A lower bound worked in full for the aminoxyl radical (H₂NO), (3e, 3o)

The model geometry is Cs, with these bond lengths in Å: N–O 1.26; each N–H 1.02. Angles: H1–N–H2 118°, H1–N–O 120°. H is the Coulomb Hamiltonian of 3 electrons in the 3 natural orbitals of a ²A′ CASSCF/STO-3G solution, with 7 inner orbitals (5 a′, 2 a″) kept full.

Orbitals (Cs labels; main atomic weights):
1 (a′): σ(N–O); O 2p 54%, N 2p 37%
2 (a′): π*(N–O); O 2p 83%, N 2p 16%
3 (a′): σ*(N–O); O 2p 40%, N 2p 33%

With E_pq = Σ_σ a†_pσ a_qσ, and leaving out the constant energy of the nuclei and inner orbitals, H = Σ h_pq E_pq + ½ Σ (pq|rs)(E_pq E_rs − δ_qr E_ps). The integrals below, rounded to whole millihartrees (mEh), define this finite model, whose lower bounds say nothing about the continuum. Those not related to them by permutation symmetry are zero.
h₁₁ = −2046, h₂₂ = −1579, h₃₃ = −1104, h₁₂ = −10, h₁₃ = 148, h₂₃ = −2
(11|11) = 719, (22|22) = 757, (33|33) = 754, (11|22) = 611, (11|33) = 716, (22|33) = 647
(12|12) = 22, (13|13) = 184, (23|23) = 41
(11|12) = 1, (11|13) = −25, (11|23) = −4, (12|13) = −11, (12|22) = 9, (12|23) = −16, (13|22) = −133, (13|23) = −3, (13|33) = −40, (22|23) = 4

Enclose its lowest doublet energy E by a trial state and a certificate short enough to check.

Energy bounds are rounded outwards (lower ones down, upper ones up), and floors on eigenvalues and the certificate's constant are rounded down. Gaps come from the printed energies.

The determinant Φ with occupations |210⟩ has E₀ = 2h₁₁ + h₂₂ + (11|11) + 2(11|22) − (12|12) = −3752. These orthogonal functions have its spin:
E₃₁²Φ/2, with coupling to Φ (13|13) = 184, lies −2h₁₁ + 2h₃₃ − (11|11) + (33|33) − 2(11|22) + 2(22|33) + (12|12) − (23|23) = 1972 above it
E₃₂E₂₁Φ, with squared norm 2 and coupling to Φ h₁₃ + (11|13) + (12|23) + (13|22) = −26
On Φ and these, H − E₀ has the lower triangle [0; 184, 1972; −26, 7, 1870]. The coefficients 1, −0.09, 0.01 give E ≤ −3752 − 17.4924/1.0083 ≤ −3769.34. Full CI, which is numerically exact, gives E ≤ −3769.640, so the correlation energy E₀ − E is 17.640 mEh.

On 3 electrons, H is a sum over pairs of K = (h + h′)/2 + v, where h and h′ act on the pair's two electrons and v is their repulsion. A doublet has on average 1.5 singlet and 1.5 triplet pairs. Each costs at least K's lowest eigenvalue for its spin (the D condition). The normalized pair 11 has 2×(−2046)/2 + 719 = −1327.0, and 12 has (−2046 − 1579)/2 + 611 ± 22. Here are K's blocks, as rounded lower triangles, each with a floor on its eigenvalues that was proved by exact elimination.
Singlet 11, 12, 13, 22, 23, 33: [−1327.0; −5.7, −1179.5; 69.3, −16.0, −675.0; 22.0, 5.7, −22.6, −822.0; −15.6, −75.0, −8.0, 4.2, −653.5; 184.0, −4.2, 48.1, 41.0, −1.4, −350.0] ≥ −1366.7
Triplet 12, 13, 23: [−1223.5; 6.0, −1043.0; 43.0, −2.0, −735.5] ≥ −1227.5
So E ≥ −1.5×1366.7 − 1.5×1227.5 = −3891.3, a gap of 690% of the correlation energy.

Holes give the Q condition. The full shell has the Fock elements F₁₁ = −2046 + 719 + 2×611 − 22 + 2×716 − 184 = 1121, F₂₂ = −1579 + 757 + 2×611 − 22 + 2×647 − 41 = 1631, F₃₃ = −1104 + 754 + 2×716 − 184 + 2×647 − 41 = 2151, F₁₂ = 3, F₁₃ = −167 and F₂₃ = 5, and the energy tr(h + F) = 174. Its 3 holes have −F for h and the same repulsion, and form 1.5 singlet and 1.5 triplet pairs.
Singlet 11, 12, 13, 22, 23, 33: [−402.0; −0.7, −743.0; 82.7, −17.5, −736.0; 22.0, 10.6, −22.6, −874.0; −15.6, −65.5, −4.5, 2.1, −1203.0; 184.0, −4.2, 61.5, 41.0, −3.5, −1397.0] ≥ −1435.7
Triplet 12, 13, 23: [−787.0; 4.5, −1104.0; 33.5, 1.5, −1285.0] ≥ −1287.3
So E ≥ 174 − 1.5×1435.7 − 1.5×1287.3 = −3910.5, a gap of 799%.

Subtracting squares first does better. Let γ_pq = ⟨E_pq⟩ and Γ_pq,rs = Σ_στ ⟨a†_pσ a†_qτ a_sτ a_rσ⟩ = Γ_qp,sr = Γ_rs,pq in a real state, so that ⟨H⟩ = Σ h_pq γ_pq + ½ Σ (pr|qs) Γ_pq,rs. ‖B‖² is ⟨B†B⟩ summed over any spin components, P†_pq = a†_p↑a†_q↓ + a†_q↑a†_p↓ (one term if p = q), and σ_pq = a†_p σ a_q with Pauli's matrices.
s₁ = ‖P†₁₃ + 0.44P†₁₁ + 0.04P†₃₃‖² = 2.1952 − 1.1936γ₁₁ − 1.0016γ₃₃ − 0.96γ₁₃ + 0.0968Γ₁₁,₁₁ + Γ₁₃,₁₃ + Γ₁₃,₃₁ + 0.0008Γ₃₃,₃₃ + 0.88Γ₁₁,₁₃ + 0.0176Γ₁₁,₃₃ + 0.08Γ₁₃,₃₃
s₂ = ‖P†₁₃ − 0.03P†₁₂‖² = 2.0018 − 1.0009γ₁₁ − 0.0009γ₂₂ − γ₃₃ + 0.06γ₂₃ + 0.0009Γ₁₂,₁₂ + 0.0009Γ₁₂,₂₁ + Γ₁₃,₁₃ + Γ₁₃,₃₁ − 0.06Γ₁₂,₁₃ − 0.06Γ₁₂,₃₁
s₃ = ‖σ₁₃ − 0.09σ₃₁ + 0.03σ₂₂ + 0.01σ₂₁‖² = 0.0246γ₁₁ + 0.0027γ₂₂ + 3γ₃₃ + 0.0018γ₁₂ − 0.0002Γ₁₂,₁₂ − 0.0001Γ₁₂,₂₁ − 2.0162Γ₁₃,₁₃ − 1.0081Γ₁₃,₃₁ − 0.0027Γ₂₂,₂₂ − 0.06Γ₁₁,₂₃ + 0.54Γ₁₁,₃₃ + 0.0036Γ₁₂,₁₃ − 0.0018Γ₁₂,₂₂ − 0.1092Γ₁₂,₂₃ + 0.0018Γ₁₂,₃₁ − 0.0546Γ₁₂,₃₂
s₄ = ‖P†₂₂ + 0.26P†₁₂‖² = 1.1352 − 0.0676γ₁₁ − 1.0676γ₂₂ − 0.52γ₁₂ + 0.0676Γ₁₂,₁₂ + 0.0676Γ₁₂,₂₁ + 0.5Γ₂₂,₂₂ + 0.52Γ₁₂,₂₂
s₅ = ‖P†₁₁ + 0.25P†₂₂ + 0.09P†₃₃‖² = 1.0706 − γ₁₁ − 0.0625γ₂₂ − 0.0081γ₃₃ + 0.5Γ₁₁,₁₁ + 0.03125Γ₂₂,₂₂ + 0.00405Γ₃₃,₃₃ + 0.25Γ₁₁,₂₂ + 0.09Γ₁₁,₃₃ + 0.0225Γ₂₂,₃₃
s₆ = ‖P†₁₁ − 0.45P†₁₃ + 0.09P†₃₃‖² = 1.4131 − 1.2025γ₁₁ − 0.2106γ₃₃ + 0.981γ₁₃ + 0.5Γ₁₁,₁₁ + 0.2025Γ₁₃,₁₃ + 0.2025Γ₁₃,₃₁ + 0.00405Γ₃₃,₃₃ − 0.9Γ₁₁,₁₃ + 0.09Γ₁₁,₃₃ − 0.081Γ₁₃,₃₃

In ⟨H⟩ − 250.1s₁ − 218.7s₂ − 279s₃ − 30.1s₄ − 58s₅ − 38.4s₆, these coefficients change:
constant: −2.1952×250.1 − 2.0018×218.7 − 1.1352×30.1 − 1.0706×58 − 1.4131×38.4 ≥ −1137.35
γ₁₁: −2046 + 1.1936×250.1 + 1.0009×218.7 − 0.0246×279 + 0.0676×30.1 + 58 + 1.2025×38.4 ≈ −1429.24
γ₂₂: −1579 + 0.0009×218.7 − 0.0027×279 + 1.0676×30.1 + 0.0625×58 ≈ −1543.8
γ₃₃: −1104 + 1.0016×250.1 + 218.7 − 3×279 + 0.0081×58 + 0.2106×38.4 ≈ −1463.24
γ₁₂: −20 − 0.0018×279 + 0.52×30.1 ≈ −4.85
γ₁₃: 296 + 0.96×250.1 − 0.981×38.4 ≈ 498.43
γ₂₃: −4 − 0.06×218.7 ≈ −17.12
Γ₁₁,₁₁: 359.5 − 0.0968×250.1 − 0.5×58 − 0.5×38.4 ≈ 287.09
Γ₁₂,₁₂: 611 − 0.0009×218.7 + 0.0002×279 − 0.0676×30.1 ≈ 608.82
Γ₁₂,₂₁: 22 − 0.0009×218.7 + 0.0001×279 − 0.0676×30.1 ≈ 19.8
Γ₁₃,₁₃: 716 − 250.1 − 218.7 + 2.0162×279 − 0.2025×38.4 ≈ 801.94
Γ₁₃,₃₁: 184 − 250.1 − 218.7 + 1.0081×279 − 0.2025×38.4 ≈ −11.32
Γ₂₂,₂₂: 378.5 + 0.0027×279 − 0.5×30.1 − 0.03125×58 ≈ 362.39
Γ₃₃,₃₃: 377 − 0.0008×250.1 − 0.00405×58 − 0.00405×38.4 ≈ 376.41
Γ₁₁,₁₃: −50 − 0.88×250.1 + 0.9×38.4 ≈ −235.53
Γ₁₁,₂₂: 22 − 0.25×58 = 7.5
Γ₁₁,₂₃: −22 + 0.06×279 = −5.26
Γ₁₁,₃₃: 184 − 0.0176×250.1 − 0.54×279 − 0.09×58 − 0.09×38.4 ≈ 20.26
Γ₁₂,₁₃: −8 + 0.06×218.7 − 0.0036×279 ≈ 4.12
Γ₁₂,₂₂: 18 + 0.0018×279 − 0.52×30.1 ≈ 2.85
Γ₁₂,₂₃: −32 + 0.1092×279 ≈ −1.53
Γ₁₂,₃₁: −22 + 0.06×218.7 − 0.0018×279 ≈ −9.38
Γ₁₂,₃₂: −266 + 0.0546×279 ≈ −250.77
Γ₁₃,₃₃: −80 − 0.08×250.1 + 0.081×38.4 ≈ −96.9
Γ₂₂,₃₃: 41 − 0.0225×58 ≈ 39.7
Sharing each, unrounded, among its equal moments gives new integrals, and a new K.
Singlet 11, 12, 13, 22, 23, 33: [−855.06; −0.30, −857.90; 9.68, −6.91, −655.61; 7.50, 0.30, −22.63, −819.02; −3.72, −1.54, −4.21, −0.40, −815.52; 20.26, −4.24, 107.70, 39.70, −6.05, −710.42] ≥ −858.25
Triplet 12, 13, 23: [−897.49; 2.47, −632.98; 0.01, 1.79, −897.52] ≥ −897.54
So E ≥ −1137.35 − 1.5×858.25 − 1.5×897.54 ≥ −3771.04, a gap of 7.9%, and with the short trial state −3771.04 ≤ E ≤ −3769.34.

What each square buys, with the weights optimized afresh each time:
square | E ≥ with those up to it | E ≥ with all but it
s₁ | −3830.8 | −3816.7
s₂ | −3801.6 | −3806.0
s₃ | −3780.9 | −3801.6
s₄ | −3773.2 | −3778.4
s₅ | −3771.2 | −3773.1
s₆ | −3771.0 | −3771.2

A semidefinite program over all squares of aa, a†a† and a†a (DQG) certifies −3769.943 (a gap of 1.7%, in 0.01 s). Adding T1 and T2′, the sums of two squares of cubic operators whose three-electron terms cancel, gives −3769.641 (exact but for rounding).